Choosing moments to bound the energy of a 12-site piece of the triangular lattice in the Hubbard model

The sites, with one orbital each, lie on a triangular grid:

   1       2   3
 4   5   6   7
       8       9
        10  11  12

The 17 nearest-neighbour bonds are 2–3, 4–5–6–7, 10–11–12, 1–4, 1–5, 2–6, 2–7, 3–7, 5–8, 6–8, 7–9, 8–10, 9–11 and 9–12. The Hamiltonian is H = −t Σ hᵢⱼ + U Σ nᵢ↑nᵢ↓, where hᵢⱼ = Σσ (c†ᵢσ cⱼσ + h.c.) hops along a bond. Here t = 1 and U = 2, so energies are in units of t.

E₀ is the lowest energy of this finite lattice model with 12 electrons. Which of nine families of constraints raise a lower bound on it most cheaply?

Bounds are rounded outwards (lower ones down, upper ones up). Unless stated otherwise, gaps and percentages come from the printed numbers.

The one-electron levels are −3.119, −2.296, −2.030, −1.189, −0.254, 0.507, 0.681, 1, 1.236, 1.511, 1.822 and 2.132, so 12 free electrons close a shell below a gap of 0.174, at a total of −16.76. With the interaction, the best determinant found, with Sᶻ = 1, gives E₀ ≤ −10.7917, and a Lanczos vector of spin 0 over 853,776 determinants gives E₀ ≤ −11.4174. Their difference, 0.6257, serves as the correlation energy.

A ground state makes the matrix ⟨A†B⟩ positive semidefinite for A, B in any list of operators, and has ⟨A†(Σnᵢ − 12)⟩ = 0, so the least ⟨H⟩ under these conditions is a lower bound. The first list has 1, cᵢσ, nᵢ, nᵢ↑nᵢ↓, cᵢ↑cᵢ↓, the spins Sᵢ and their adjoints. Averaging over spin rotations and the symmetry (1↔4) leaves 413 unknown moments, and the bound is −16.3213. No state has the optimal moments found. They make site 11 empty, single and double with probabilities p₀ = 0.000, p₁ = 1.000 and p₂ = 0.000, for which Cauchy–Schwarz limits √(⟨h₉,₁₁⟩² + ⟨h₁₀,₁₁⟩² + ⟨h₁₁,₁₂⟩²) to √(8p₁)(√p₀ + √p₂) = 0.00, yet they have √(0.675² + 1.209² + 1.214²) = 1.84.

At site 2 the equations of motion are
  [c₂↑, H] = −c₃↑ − c₆↑ − c₇↑ + 2n₂↓c₂↑,
  [n₂↓c₂↑, H] = 2n₂↓c₂↑ − (n₂↓c₃↑ − S⁻₂c₃↓ + c†₃↓c₂↑c₂↓) − (n₂↓c₆↑ − S⁻₂c₆↓ + c†₆↓c₂↑c₂↓) − (n₂↓c₇↑ − S⁻₂c₇↓ + c†₇↓c₂↑c₂↓).
They suggest some of these nine candidates, each taken together with adjoints, spin-rotated images and i ↔ j:
- Hubbard operators: nᵢ↓cᵢ↑ on the 12 sites
- bond hops: c†ᵢσ cⱼσ′ on the 17 bonds
- spin-dressed electrons: Sᶻᵢcⱼ↑ + S⁻ᵢcⱼ↓ on the 17 bonds
- pair-dressed holes: c†ⱼ↓cᵢ↑cᵢ↓ on the 17 bonds
- spin-3/2 operators: S⁺ᵢcⱼ↓ on the 17 bonds
- spin twists: Sᵢ×Sⱼ on the 17 bonds
- distant spin dressings: Sᶻᵢcₖ↑ + S⁻ᵢcₖ↓ on the 19 pairs i, k two bonds apart
- distant pairs: cᵢσ cₖσ′ on the 19 pairs i, k two bonds apart
- two-site density matrices: ρ ⪰ 0 on the 17 bonds

Each round tries every candidate left. The table gives the share of the remaining gap that it closes, and in brackets the moments that it adds. Of those that close at least 2% and a third of the round's largest share, the best per added moment is kept. A row ends when its family is kept. We stop after four rounds. Figures for sets whose bounds aren't printed use unrounded values.

candidate | round 1 | round 2 | round 3 | round 4
Hubbard operators | 77% (167) | 69% (120)
bond hops | 74% (863) | 64% (832) | 25% (832) | 3% (750)
spin-dressed electrons | 0% (753) | 28% (706) | 62% (961)
pair-dressed holes | 36% (706) | 8% (675) | 14% (957) | 13% (1613)
spin-3/2 operators | 0% (555) | 6% (523) | 1% (523) | 3% (324)
spin twists | 0% (107) | 9% (107) | 1% (107) | 0.1% (107)
distant spin dressings | 0% (875) | 8% (875) | 18% (1116) | 29% (1908)
distant pairs | 5% (467) | 9% (467) | <0.1% (433) | 1% (433)
two-site density matrices | 32% (47)

round | added | moments | largest block | seconds for the kept set | E₀ ≥ | gap/correlation energy
1 | two-site density matrices | 460 | 22 | 0.3 | −14.7753 | 537%
2 | Hubbard operators | 580 | 22 | 0.3 | −12.4469 | 165%
3 | spin-dressed electrons | 1541 | 53 | 3.0 | −11.8135 | 63%
4 | distant spin dressings | 3449 | 87 | 19 | −11.6974 | 45%

The spin-dressed electrons work together with the two-site density matrices: they raise the bound by under 0.001 in round 1, but by 0.951 in round 2. Once the Hubbard operators are in, the gain from bond hops falls from 2.162 to 0.252. Leaving one family out of the final set multiplies its gap by 1.00 (two-site density matrices), 8.2 (Hubbard operators), 3.0 (spin-dressed electrons) and 1.41 (distant spin dressings).

Here are some uncertified moments of the optima found, beside the symmetry-averaged trial state's. Spin correlations are left out where the energy needn't fix them yet.

moment | round 1 | round 2 | round 4 | trial state
⟨n₁⟩ | 1.001 | 0.957 | 0.868 | 0.834
⟨n₂⟩ | 1.003 | 0.971 | 1.006 | 1.018
⟨n₃⟩ | 1.008 | 1.043 | 1.067 | 0.987
⟨n₅⟩ | 0.954 | 0.940 | 0.869 | 0.832
⟨n₆⟩ | 0.997 | 1.023 | 0.999 | 1.001
⟨n₁↑n₁↓⟩ | 0.082 | 0.112 | 0.110 | 0.106
⟨n₂↑n₂↓⟩ | 0.054 | 0.112 | 0.161 | 0.183
⟨n₃↑n₃↓⟩ | 0.057 | 0.121 | 0.170 | 0.164
⟨n₅↑n₅↓⟩ | 0.059 | 0.126 | 0.138 | 0.135
⟨n₆↑n₆↓⟩ | 0.054 | 0.163 | 0.190 | 0.202
⟨h₁₄⟩ | 1.188 | 1.313 | 1.504 | 1.556
⟨h₁₅⟩ | 0.902 | 0.825 | 0.825 | 0.856
⟨h₂₃⟩ | 1.017 | 1.081 | 1.071 | 1.329
⟨h₂₆⟩ | 1.034 | 0.792 | 0.843 | 0.835
⟨h₂₇⟩ | 0.557 | 0.716 | 0.586 | 0.324
⟨S₁·S₄⟩ | – | – | −0.360 | −0.356
⟨S₁·S₅⟩ | – | – | −0.085 | −0.080
⟨S₂·S₃⟩ | – | – | −0.245 | −0.290
⟨S₂·S₆⟩ | – | – | −0.098 | −0.094

The mean occupations per one-electron orbital, each rounded on its own, are:

level | round 1 | round 2 | round 4 | trial state
−3.119 | 1.998 | 1.989 | 1.974 | 1.974
−2.296 | 1.992 | 1.979 | 1.966 | 1.962
−2.030 | 1.993 | 1.977 | 1.962 | 1.958
−1.189 | 1.992 | 1.944 | 1.938 | 1.939
−0.254 | 1.959 | 1.800 | 1.883 | 1.896
0.507 | 1.204 | 1.023 | 1.281 | 1.800
0.681 | 0.384 | 0.620 | 0.635 | 0.164
1.000 | 0.408 | 0.300 | 0.116 | 0.056
1.236 | 0.011 | 0.171 | 0.074 | 0.079
1.511 | 0.007 | 0.082 | 0.080 | 0.090
1.822 | 0.048 | 0.073 | 0.052 | 0.039
2.132 | 0.004 | 0.041 | 0.039 | 0.044

With the multipliers checked in interval arithmetic, the families kept give −11.6974 ≤ E₀ ≤ −11.4174. For other values of U, here is the bracket with the first list and Hubbard operators, and the share of it that one more family closes.

U | −8 | −2 | 1 | 4 | 8 | 16
E₀ ≤ | −53.040 | −23.864 | −13.884 | −7.754 | −4.387 | −2.286
E₀ ≥ | −54.799 | −24.664 | −14.330 | −9.927 | −6.777 | −3.949
bond hops | 9% | 14% | 17% | 23% | 23% | 21%
spin-dressed electrons | 21% | 36% | 63% | 63% | 70% | 77%
pair-dressed holes | 27% | 22% | 12% | 11% | 9% | 6%
spin-3/2 operators | 0% | 0% | 0% | 0% | 0% | 0%
spin twists | 0% | 0% | 0% | 0% | 0% | 0%
distant spin dressings | 1% | 10% | 24% | 12% | 10% | 6%
distant pairs | 0% | 0% | 0% | 0% | 0% | 0%
two-site density matrices | 9% | 5% | 4% | 8% | 10% | 12%